Concavity in a coupling for the transverse-field Ising model on a star with five arms

The bonds ⟨ij⟩ are 1–2, 1–3, 1–4, 1–5, 1–6. With Pauli matrices, H = Σ J ZᵢZⱼ − Σ h Xᵢ. Bound the lowest eigenvalue E(h) over the whole range given, and at its midpoint the ground-state mean O of dH/dh, which is −Σ Xᵢ.
  (a) J = 1; 1 ≤ h ≤ 3
  (b) J = −2; 2 ≤ h ≤ 4
  (c) J = −3; 1 ≤ h ≤ 3

Bounds are rounded outwards (lower ones down, upper ones up). Percentages come from the rounded numbers as printed.

(a) No off-diagonal element is positive, so by Perron–Frobenius some ground state is nonnegative and has every symmetry. Up to the site permutations (2 3 4 5 6) and (2 3), and flipping all spins, the amplitudes (with their weights) are ψ₁ on ↑↑↑↑↑↑ (2), ψ₂ on ↓↑↑↑↑↑ (2), ψ₃ on ↑↓↑↑↑↑ (10), ψ₄ on ↓↓↑↑↑↑ (10), ψ₅ on ↑↓↓↑↑↑ (20), ψ₆ on ↓↓↓↑↑↑ (20). The weight w counts the configurations that share an amplitude. H is symmetric for the squared norm Σ wψ², and ⟨H⟩ = Σ wψ(Hψ)/Σ wψ². On the amplitudes, H acts as
  (Hψ)₁ = 5ψ₁ − hψ₂ − 5hψ₃
  (Hψ)₂ = −hψ₁ − 5ψ₂ − 5hψ₄
  (Hψ)₃ = −hψ₁ + 3ψ₃ − hψ₄ − 4hψ₅
  (Hψ)₄ = −hψ₂ − hψ₃ − 3ψ₄ − 4hψ₆
  (Hψ)₅ = −2hψ₃ + ψ₅ − 4hψ₆
  (Hψ)₆ = −2hψ₄ − 4hψ₅ − ψ₆

For any positive ψ, the lowest level is a weighted average of the entry-by-entry ratios Hψ/ψ, as the overlap of ψ with that nonnegative ground state shows. So the least ratio is a lower bound (Barta). Barta's bound at the two ends:
  at h = 1, ψ = (6, 44, 5, 20, 6, 10) gives Hψ = (−39, −326, −35, −149, −44, −74) and E ≥ −7.45
  at h = 3, ψ = (26, 57, 28, 46, 32, 38) gives Hψ = (−461, −1053, −516, −849, −592, −698) and E ≥ −37/2 = −18.5
A minimum of linear functions is concave, so in between E lies above the chord through these bounds: E ≥ −1.925 − 5.525h.

The trial state (5, 15, 5, 11, 6, 8) gives
  E ≤ [250 − 2250 + 750 − 3630 + 720 − 1280 + (−400 − 1800 − 2000 − 5720 − 5040 − 7360)h]/(50 + 450 + 250 + 1210 + 720 + 1280) = (−5440 − 22320h)/3960,
so −12.975 ≤ E(2) ≤ −12.64. The midpoint's ground state is a trial state at both ends, so E(midpoint ± s) ≤ E(midpoint) ± sO. Thus (−18.5 + 12.64) ≤ O ≤ (−12.64 + 7.45), or −5.860 ≤ O ≤ −5.190. Numerically (uncertified) E(2) ≈ −12.652 and O ≈ −5.649, so the range is 12% of |O|.

(b) Now
  (Hψ)₁ = −10ψ₁ − hψ₂ − 5hψ₃
  (Hψ)₂ = −hψ₁ + 10ψ₂ − 5hψ₄
  (Hψ)₃ = −hψ₁ − 6ψ₃ − hψ₄ − 4hψ₅
  (Hψ)₄ = −hψ₂ − hψ₃ + 6ψ₄ − 4hψ₆
  (Hψ)₅ = −2hψ₃ − 2ψ₅ − 4hψ₆
  (Hψ)₆ = −2hψ₄ − 4hψ₅ + 2ψ₆

Barta's bound at the two ends:
  at h = 2, ψ = (44, 6, 20, 5, 10, 6) gives Hψ = (−652, −78, −298, −70, −148, −88) and E ≥ −149/10 = −14.9
  at h = 4, ψ = (53, 17, 37, 18, 27, 21) gives Hψ = (−1338, −402, −938, −444, −686, −534) and E ≥ −178/7 ≥ −25.43
The chord gives E ≥ −4.37 − 5.265h.

The trial state (15, 3, 9, 3, 6, 4) gives
  E ≤ [−4500 + 180 − 4860 + 540 − 1440 + 640 + (−1440 − 180 − 3780 − 840 − 4080 − 2400)h]/(450 + 18 + 810 + 90 + 720 + 320) = (−9440 − 12720h)/2408,
so −20.165 ≤ E(3) ≤ −19.76. The ends then give (−25.43 + 19.76) ≤ O ≤ (−19.76 + 14.9), or −5.670 ≤ O ≤ −4.860. Numerically E(3) ≈ −19.787 and O ≈ −5.339, so the range is 15% of |O|.

(c) Now
  (Hψ)₁ = −15ψ₁ − hψ₂ − 5hψ₃
  (Hψ)₂ = −hψ₁ + 15ψ₂ − 5hψ₄
  (Hψ)₃ = −hψ₁ − 9ψ₃ − hψ₄ − 4hψ₅
  (Hψ)₄ = −hψ₂ − hψ₃ + 9ψ₄ − 4hψ₆
  (Hψ)₅ = −2hψ₃ − 3ψ₅ − 4hψ₆
  (Hψ)₆ = −2hψ₄ − 4hψ₅ + 3ψ₆

Barta's bound at the two ends:
  at h = 1, ψ = (53, 2, 9, 1, 2, 1) gives Hψ = (−842, −28, −143, −6, −28, −7) and E ≥ −143/9 ≥ −15.89
  at h = 3, ψ = (44, 6, 20, 5, 10, 6) gives Hψ = (−978, −117, −447, −105, −222, −132) and E ≥ −22.35
The chord gives E ≥ −12.66 − 3.23h.

The trial state (15, 1, 5, 1, 2, 1) gives
  E ≤ [−6750 + 30 − 2250 + 90 − 240 + 60 + (−780 − 40 − 1200 − 100 − 560 − 200)h]/(450 + 2 + 250 + 10 + 80 + 20) = (−9060 − 2880h)/812,
so −19.120 ≤ E(2) ≤ −18.25. The ends then give (−22.35 + 18.25) ≤ O ≤ (−18.25 + 15.89), or −4.100 ≤ O ≤ −2.360. Numerically E(2) ≈ −18.314 and O ≈ −3.232, so the range is 54% of |O|.